Testing a local energy checked on a grid for a linear-plus-quadratic potential in three dimensions

(a) A particle in three dimensions has H = −∇² + V with V = r²/2 − 2r (ħ²/2m = 1). E₀ is its lowest energy. The ground state has no node, so work among radial states. Here ∇²ψ = ψ″ + 2ψ′/r, with weight r². Let C be the least value of Hξ/ξ at r = 1/2, 1, 3/2 and 2, where ξ > 0 has −ξ′/ξ = r/3. Prove or refute the claim E₀ ≥ C.
(b) A particle in three dimensions has H = −∇² + V with V = r²/2 − 2r (ħ²/2m = 1). E₀ is its lowest energy with angular momentum ℓ = 1. Writing ψ = rYf(r), with Y a spherical harmonic, makes f a radial function in 5 dimensions, with ∇²f = f″ + 4f′/r and weight r⁴. Let C be the least value of Hξ/ξ at r = 1/2, 1, 3/2 and 2, where ξ > 0 stands for f and has −ξ′/ξ = r/2. Prove or refute the claim E₀ ≥ C.
(c) A particle in three dimensions has H = −∇² + V with V = r²/2 − 2r (ħ²/2m = 1). E₀ is its lowest energy with angular momentum ℓ = 2. Writing ψ = r²Yf(r), with Y a spherical harmonic, makes f a radial function in 7 dimensions, with ∇²f = f″ + 6f′/r and weight r⁶. Let C be the least value of Hξ/ξ at r = 1/2, 1, 3/2 and 2, where ξ > 0 stands for f and has −ξ′/ξ = r. Prove or refute the claim E₀ ≥ C.

Bounds are rounded outwards (lower ones down, upper ones up), and in the proof C is rounded towards E₀. Gaps and percentages come from the rounded numbers as printed.

(a) The local energy is r²/2 − 2r + 1 − r²/9 = 7r²/18 − 2r + 1, with the values
  r = 1/2: 7/72 − 1 + 1 = 7/72
  r = 1: 7/18 − 2 + 1 = −11/18
  r = 3/2: 7/8 − 3 + 1 = −9/8
  r = 2: 14/9 − 4 + 1 = −13/9
so C = −13/9 < −1.444. But at r = 5/2 it is 175/72 − 5 + 1 = −113/72, which is lower, so Barta's inequality with ξ does not give C.

For real W(r), integrating ‖ψ′ + Wψ‖² by parts gives H = A†A + U, with A = d/dr + W and U = V + div W − W², where div W = W′ + 2W/r (it is enough to treat ψ that vanish near r = 0). As A†A ≥ 0, E₀ ≥ inf U, and a number lies under U if the difference can be written with no negative term. With W = kr + b + a/r, U = (1/2 − k²)r² − (2bk + 2)r − 2ak − b² + 3k + (2b − 2ab)/r + (a − a²)/r², and inf U is largest near a = 0.613, b = −1.15 and k = 0.648. For W = 5r/8 − 9/8 + 5/(8r),
  div W = 15/8 − 9/(4r) + 5/(8r²) and W² = 25r²/64 − 45r/32 + 131/64 − 45/(32r) + 25/(64r²)
  U = 7r²/64 − 19r/32 − 11/64 − 27/(32r) + 15/(64r²)
  r²(U + 331/256) = 7r⁴/64 − 19r³/32 + 287r²/256 − 27r/32 + 15/64 = (r − 2)²[(7/64)(r − 5/7)² + 5/1792] + r/64 ≥ 0
so E₀ ≥ −331/256 > −1.293. That exceeds C, so the claim is true here.

Upper bound. The mean energy of any trial state is at least E₀. The state ψ = e^(−a²r²/2) has ⟨rⁿ⁺²⟩/⟨rⁿ⟩ = (n + 3)/(2a²) and ⟨r⟩ = 2/(√π·a), and kinetic energy 3a²/2. So ⟨H⟩ = 3a²/2 + 3/(4a²) − 4/(√π·a), which has a minimum near a = 0.546, and a = 7/12 gives E₀ ≤ 49/96 + 108/49 − 48/(7√π) < −1.154.

So −1.293 ≤ E₀ ≤ −1.154, a gap of 18% of the zero-point energy (0.776). Numerically (uncertified) E₀ ≈ −1.2245. On the same scale the lower bound misses it by 8.8%, and the upper by 9.1%. C ≈ −1.4444 lies below the numerical E₀ by 28% of that scale.

(b) The local energy is r²/2 − 2r + 5/2 − r²/4 = r²/4 − 2r + 5/2, with the values
  r = 1/2: 1/16 − 1 + 5/2 = 25/16
  r = 1: 1/4 − 2 + 5/2 = 3/4
  r = 3/2: 9/16 − 3 + 5/2 = 1/16
  r = 2: 1 − 4 + 5/2 = −1/2
so C = −1/2 = −0.5. But at r = 4 it is 4 − 8 + 5/2 = −3/2, which is lower, so Barta's inequality with ξ does not give C.

The state f = e^(−a²r²/2) has ⟨rⁿ⁺²⟩/⟨rⁿ⟩ = (n + 5)/(2a²) and ⟨r⟩ = 8/(3√π·a), and kinetic energy 5a²/2. So ⟨H⟩ = 5a²/2 + 5/(4a²) − 16/(3√π·a), which has a minimum near a = 0.606, and a = 3/5 gives E₀ ≤ 9/10 + 125/36 − 80/(9√π) < −0.642. That is less than C, so the claim is false.

A valid lower bound. For real W(r), integrating ‖f′ + Wf‖² by parts gives H = A†A + U, with A = d/dr + W and U = V + div W − W², where div W = W′ + 4W/r (it is enough to treat f that vanish near r = 0). With W = kr + b + a/r, U = (1/2 − k²)r² − (2bk + 2)r − 2ak − b² + 5k + (4b − 2ab)/r + (3a − a²)/r², and inf U is largest near a = 0.607, b = −1.04 and k = 0.655. For W = 13r/20 − 41/40 + 3/(5r),
  div W = 13/4 − 41/(10r) + 9/(5r²) and W² = 169r²/400 − 533r/400 + 2929/1600 − 123/(100r) + 9/(25r²)
  U = 31r²/400 − 267r/400 + 2271/1600 − 287/(100r) + 36/(25r²)
  r²(U + 137/200) = 31r⁴/400 − 267r³/400 + 3367r²/1600 − 287r/100 + 36/25 = (r − 3/2)²[(31/400)(r − 87/31)² + 5621/744000] + (169/24000)(r − 69/26)² ≥ 0
so E₀ ≥ −137/200 = −0.685.

So −0.685 ≤ E₀ ≤ −0.642, a gap of 3.2% of the height above the bottom of the well (1.33). Numerically (uncertified) E₀ ≈ −0.6712. On the same scale the lower bound misses it by 1.0%, and the upper by 2.2%. C = −0.5 lies above the numerical E₀ by 13% of that scale.

(c) The local energy is r²/2 − 2r + 7 − r² = −r²/2 − 2r + 7, with the values
  r = 1/2: −1/8 − 1 + 7 = 47/8
  r = 1: −1/2 − 2 + 7 = 9/2
  r = 3/2: −9/8 − 3 + 7 = 23/8
  r = 2: −2 − 4 + 7 = 1
so C = 1. But at r = 4 it is −8 − 8 + 7 = −9, which is lower, so Barta's inequality with ξ does not give C.

The state f = e^(−a²r²/2) has ⟨rⁿ⁺²⟩/⟨rⁿ⟩ = (n + 7)/(2a²) and ⟨r⟩ = 16/(5√π·a), and kinetic energy 7a²/2. So ⟨H⟩ = 7a²/2 + 7/(4a²) − 32/(5√π·a), which has a minimum near a = 0.641, and a = 2/3 gives E₀ ≤ 14/9 + 63/16 − 48/(5√π) < 0.077. That is less than C, so the claim is false.

A valid lower bound. For real W(r), integrating ‖f′ + Wf‖² by parts gives H = A†A + U, with A = d/dr + W and U = V + div W − W², where div W = W′ + 6W/r (it is enough to treat f that vanish near r = 0). With W = ar, U = (1/2 − a²)r² − 2r + 7a, and inf U is largest near a = 0.402. For W = 2r/5,
  div W = 14/5 and W² = 4r²/25
  U = 17r²/50 − 2r + 14/5
  U + 12/85 = 17r²/50 − 2r + 50/17 = (17/50)(r − 50/17)² ≥ 0
so E₀ ≥ −12/85 > −0.142.

So −0.142 ≤ E₀ ≤ 0.077, a gap of 11% of the height above the bottom of the well (2.05). Numerically (uncertified) E₀ ≈ 0.0462. On the same scale the lower bound misses it by 9.2%, and the upper by 1.5%. C = 1 lies above the numerical E₀ by 47% of that scale.